Ising network of six spins with a mode that reaches three spins

With Pauli matrices X, Y, Z, and no cut-off on the quanta, whose energy is the unit,
H = h + a†a + gV(a + a†), g = 0.3,
h = 0.25(X₁ + X₂ + X₃ + X₄ + X₅ + X₆) + Z₁Z₂ + Z₁Z₃ + Z₁Z₅ + Z₁Z₆ + Z₂Z₃ + Z₂Z₄ + Z₂Z₅ + Z₂Z₆ + Z₃Z₄ + Z₃Z₅ + Z₃Z₆ + Z₄Z₅ + Z₄Z₆ + Z₅Z₆,
V = X₂ + X₃ + X₄.
Enclose the lowest energy E.

Bounds are rounded outwards (lower ones down, upper ones up). Gaps come from the printed numbers.

h has the lowest level −4.325. With |A|² = A†A, dropping |a + gV|² leaves h − 0.09V² ≥ −4.821, where
V² = 3 + 2(X₂X₃ + X₂X₄ + X₃X₄).
The bound ignores the commutators
C = [h, V] = 2i(Z₁Y₂ + Z₁Y₃ + Y₂Z₃ + Z₂Y₃ + Y₂Z₄ + Z₂Y₄ + Y₂Z₅ + Y₂Z₆ + Y₃Z₄ + Z₃Y₄ + Y₃Z₅ + Y₃Z₆ + Y₄Z₅ + Y₄Z₆),
D = [V, C] = −4(Z₁Z₂ + Z₁Z₃ + Z₂Z₅ + Z₂Z₆ + Z₃Z₅ + Z₃Z₆ + Z₄Z₅ + Z₄Z₆) + 8(Y₂Y₃ − Z₂Z₃ + Y₂Y₄ − Z₂Z₄ + Y₃Y₄ − Z₃Z₄),
C†C = 56 + 8(Z₁Z₂ + Z₁Z₃ + X₂X₃ + Z₂Z₃ + X₂X₄ + Z₂Z₄ + X₃X₄ + Z₃Z₄) + 16(Z₁Z₄ + Z₁Z₅ + Z₁Z₆ + Z₂Z₅ + Z₂Z₆ + Z₃Z₅ + Z₃Z₆ + Z₄Z₅ + Z₄Z₆) + 32Y₂Y₃ + 24(Y₂Y₄ + Y₃Y₄ + Z₅Z₆) + 16(Z₁Y₂Y₃Z₄ + Z₁Y₂Y₃Z₅ + Z₁Y₂Y₃Z₆ + Y₂Y₃Z₄Z₅ + Y₂Z₃Y₄Z₅ + Z₂Y₃Y₄Z₅ + Y₂Y₃Z₄Z₆ + Y₂Z₃Y₄Z₆ + Z₂Y₃Y₄Z₆ + Y₂Y₃Z₅Z₆ + Y₂Y₄Z₅Z₆ + Y₃Y₄Z₅Z₆) + 8(Z₁Y₂Z₃Y₄ + Z₁Z₂Y₃Y₄ + Z₁Y₂Y₄Z₅ + Z₁Y₂Y₄Z₆ + Z₁Y₃Y₄Z₅ + Z₁Y₃Y₄Z₆).

Eigenstates have ⟨[H, Va]⟩ = ⟨(C − V)a − gV²⟩ = 0. Adding cg times this and its adjoint turns the square into |a + g(1 − c)V − gcC|², and leaves h − g²[(1 + c²)V² − c(1 − c)D + c²C†C]. Its lowest level, a lower bound on E for any c, is at least −4.740 at c = 0.05, −4.691 at 0.1, −4.676 at 0.15, −4.695 at 0.2 and −4.752 at 0.25 (near the best of eleven values tried, 30 ms in all). For c = 0.15 the operator is
h − 0.092025V² + 0.011475D − 0.002025C†C = −0.389475 + 0.25(X₁ + X₂ + X₃ + X₄ + X₅ + X₆) + 0.9379(Z₁Z₂ + Z₁Z₃) − 0.0324Z₁Z₄ + 0.9676(Z₁Z₅ + Z₁Z₆) − 0.20025(X₂X₃ + X₂X₄ + X₃X₄) + 0.027Y₂Y₃ + 0.892(Z₂Z₃ + Z₂Z₄ + Z₃Z₄) + 0.0432(Y₂Y₄ + Y₃Y₄) + 0.9217(Z₂Z₅ + Z₂Z₆ + Z₃Z₅ + Z₃Z₆ + Z₄Z₅ + Z₄Z₆) + 0.9514Z₅Z₆ − 0.0324(Z₁Y₂Y₃Z₄ + Z₁Y₂Y₃Z₅ + Z₁Y₂Y₃Z₆ + Y₂Y₃Z₄Z₅ + Y₂Z₃Y₄Z₅ + Z₂Y₃Y₄Z₅ + Y₂Y₃Z₄Z₆ + Y₂Z₃Y₄Z₆ + Z₂Y₃Y₄Z₆ + Y₂Y₃Z₅Z₆ + Y₂Y₄Z₅Z₆ + Y₃Y₄Z₅Z₆) − 0.0162(Z₁Y₂Z₃Y₄ + Z₁Z₂Y₃Y₄ + Z₁Y₂Y₄Z₅ + Z₁Y₂Y₄Z₆ + Z₁Y₃Y₄Z₅ + Z₁Y₃Y₄Z₆).

The adiabatic bound works with the coordinate q = (a + a†)/2 instead. The zero-point energy of an oscillator of frequency κ gives a†a ≥ (1 − κ²)q² − (1 − κ)/2, and what is left can be minimized at each q. The lowest level of h + 0.6qV is concave in q, so it lies above its chords, and its slope is at most 1.8 in size. At q = −1.2, −1, …, 1.2 it is at least −4.657, −4.462, −4.301, −4.184, −4.136, −4.2, −4.325, −4.493, −4.693, −4.919, −5.166, −5.429, −5.705. With κ = 0.45 the worst piece is −4.178 − 1.235q + 0.7975q² − 0.275, at q ≈ 0.774, so E ≥ −4.932. A finer and wider grid gives −4.930 at κ = 0.4, and a coherent state at q = 0.6 gives E ≤ −4.558.

Ritz gives −4.533 with 1 quantum, −4.595 with 2 and −4.61376 with 4. From below, E ≥ x if every 64×64 pivot Fₙ = h + n − x − (n + 1)g²VFₙ₊₁⁻¹V is positive, where a completed square shows Fₙ ≥ n/2 for large n. With that and Ritz at 16 quanta, E is in [−4.6142965, −4.6142964] (0.1 s). Relative to the shift from h's level (≈ 0.289) the gaps are 72% (square), 21% (commutator) and 109% (adiabatic).

uncertified means | h | V² | D | C†C
lowest level at c = 0 | −4.28 | 6.05 | 21.91 | 39.81
at c = 0.15 | −4.26 | 6.04 | 19.78 | 41.26
Ritz state, with ⟨a†a⟩ ≈ 0.32 | −4.20 | 6.02 | 18.64 | 44.21

As g varies, with the lower bounds on the left:
g | square | commutator (c) | adiabatic (κ) | E | coherent state
0.075 | −4.353 | −4.344 (0.15) | −4.429 (0.9) | [−4.339, −4.338] | −4.333
0.15 | −4.439 | −4.402 (0.15) | −4.557 (0.75) | [−4.384, −4.383] | −4.363
0.225 | −4.591 | −4.508 (0.15) | −4.719 (0.6) | [−4.470, −4.469] | −4.429
0.3 | −4.821 | −4.676 (0.15) | −4.930 (0.4) | [−4.615, −4.614] | −4.558
0.45 | −5.554 | −5.291 (0.1) | −5.607 (0.2) | [−5.198, −5.197] | −5.151
0.6 | −6.699 | −6.379 (0.1) | −6.752 (0.1) | [−6.300, −6.299] | −6.272